Lowest level of a polyomino of 17 squares with free, hard and attractive walls

· · A B ·
C D E F ·
G H I J K
L M N · O
· P Q · ·

In the union of these 17 unit squares, a particle has the energy ∫|∇ψ|² + ∮αψ², so that ∂ψ/∂n + αψ = 0 on the boundary. Here α = −1 along the bottom of PQ and the bottom of O; α = ∞ (hard, ψ = 0) along the bottom of L, the top of AB and the right of BF; and α = 0 (free, or Neumann) on every other wall. Bound the lowest eigenvalue λ, in the continuum, and decide its sign. Then bound the probabilities of some well-occupied squares.

Bounds, including those on probabilities, are rounded outwards (lower ones down, upper ones up). Gaps and the probabilities' ranges come from the printed numbers.

Along a straight run of squares, the energy per unit probability is at least the lowest level of an interval with the same length and end coefficients.

direction | runs | length | α at the ends | level ≥
along x | AB | 2 | 0, ∞ | 0.616
along x | CDEF | 4 | 0, ∞ | 0.154
along x | GHIJK | 5 | 0, 0 | 0
along x | LMN | 3 | 0, 0 | 0
along x | O | 1 | 0, 0 | 0
along x | PQ | 2 | 0, 0 | 0
along y | AEINQ | 5 | −1, ∞ | −1.000
along y | BFJ, CGL | 3 | 0, ∞ | 0.274
along y | DHMP | 4 | −1, 0 | −1.002
along y | KO | 2 | −1, 0 | −1.067

No square's two runs are cheaper than K's, so slicing gives λ ≥ −1.067.

From above, try a piecewise bilinear ψ with these corner values:

 ·  ·  0  0  0  ·
 0  0  0  0  0  ·
 0  0  0  1  0  3
 0  0  0  0  5  6
 0  0  0  0 19 19
 ·  1  1  1  ·  ·

Summed over A to Q, ∫|∇ψ|² = (0 + 0 + 0 + 0 + 4 + 4 + 0 + 0 + 4 + 84 + 124 + 0 + 0 + 0 + 1096 + 6 + 6)/6 = 664/3 and ∫ψ² = (0 + 0 + 0 + 0 + 4 + 4 + 0 + 0 + 4 + 114 + 502 + 0 + 0 + 0 + 5950 + 12 + 12)/36 = 3301/18. The integral of ψ² is 363 where α = −1. So λ ≤ −2550/3301 ≤ −0.7724.

Hersch's method gives each shared edge its own number p, and adds p∫ψ² over that edge to the energy on one side and −p∫ψ² on the other, which changes nothing in total. Each square then separates into intervals with these Robin coefficients at their ends (α at walls), and λ is at least the lowest square's level. The table gives each interval's two coefficients and its ground state, with rounded constants and coordinates measured within the square, and adds up the exact levels, each rounded down.

square | x ends: ground state | y ends: ground state | level ≥
A | (0, 0.65): cos(0.729x) | (−1.45, ∞): sinh(1.22(1−y)) | 0.530 − 1.478 = −0.948
B | (−0.65, ∞): sin(0.990(1−x)) | (−1.57, ∞): sinh(1.38(1−y)) | 0.979 − 1.918 = −0.939
C | (0, −0.17): cosh(0.424x) | (−0.61, 0): cosh(0.870(1−y)) | −0.181 − 0.757 = −0.938
D | (0.17, −0.03): cos(0.359x − 0.44) | (−0.8, 0): cosh(1.03(1−y)) | 0.128 − 1.066 = −0.938
E | (0.03, −0.6): cosh(0.848x + 0.035) | (−0.7, 1.45): sinh(0.461(1−y) + 0.33) | −0.719 − 0.213 = −0.932
F | (0.6, ∞): sin(1.88(1−x)) | (−2.1, 1.57): cosh(2.11(1−y) + 0.96) | 3.533 − 4.449 = −0.916
G | (0, −0.36): cosh(0.638x) | (−0.7, 0.61): cosh(0.730(1−y) + 1.2) | −0.408 − 0.533 = −0.941
H | (0.36, −0.35): sinh(0.340x + 1.8) | (−0.89, 0.8): cosh(0.909(1−y) + 1.4) | −0.116 − 0.826 = −0.942
I | (0.35, −0.01): cos(0.549x − 0.57) | (−1.06, 0.7): cosh(1.11(1−y) + 0.74) | 0.301 − 1.240 = −0.939
J | (0.01, −1.31): cosh(1.46x + 0.0069) | (0, 2.1): cos(1.09y) | −2.126 + 1.191 = −0.935
K | (1.31, 0): cos(0.946(1−x)) | (−1.18, 0): cosh(1.35(1−y)) | 0.894 − 1.823 = −0.929
L | (0, −2.09): cosh(2.15x) | (∞, 0.7): sin(1.92y) | −4.613 + 3.687 = −0.926
M | (2.09, −0.08): sin(1.03x + 0.46) | (−1.38, 0.89): cosh(1.42(1−y) + 0.74) | 1.069 − 2.010 = −0.941
N | (0.08, 0): cos(0.279(1−x)) | (−1.01, 1.06): sinh(1.00(1−y) + 1.8) | 0.077 − 1.005 = −0.928
O | (0, 0): 1 | (−1, 1.18): sinh(0.973(1−y) + 1.2) | −0.947
P | (0, −0.05): cosh(0.225x) | (−1, 1.38): sinh(0.945(1−y) + 0.84) | −0.051 − 0.894 = −0.945
Q | (0.05, 0): cos(0.222(1−x)) | (−1, 1.01): sinh(0.998(1−y) + 2.6) | 0.049 − 0.997 = −0.948

Hence λ ≥ −0.948, set by A and Q. Subdividing tightens this. Each row below uses the optimal p on its grid for the lower bound, and Rayleigh–Ritz with piecewise biquadratic functions for the upper one. The best trial state's kinetic energy is 1.20. Graded parts grow as 1:3:5:… from both ends.

parts per side | numbers p | functions | lower | upper | gap/kinetic energy | time
1 | 23 | 79 | −0.945 | −0.886 | 4.9% | 6 ms
2 equal | 114 | 295 | −0.933 | −0.897 | 3.0% | 10 ms
4 graded | 500 | 1135 | −0.919 | −0.904 | 1.3% | 40 ms
8 graded | 2088 | 4447 | −0.9125 | −0.9068 | 0.48% | 0.2 s
16 graded | 8528 | 17599 | −0.9100 | −0.9077 | 0.19% | 1.1 s

The attraction pulls λ below zero, which the bilinear trial state is the first to prove.

Add a potential ±v where the ground state has probability P. As a trial state it gives λ(±v) ≤ λ ± vP, so with λ ≤ −0.9077, Hersch's lower bounds on λ(+v) and λ(−v) confine P.

place | v | λ(+v) ≥ | λ(−v) ≥ | proved range of P | best trial state
O | 0.02 | −0.8965 | −0.9275 | 56.0% to 99.0% | 83.1%
K | 0.1 | −0.9023 | −0.9200 | 5.4% to 12.3% | 9.1%
Q | 0.02 | −0.9101 | −0.9120 | at most 21.5% | 3.0%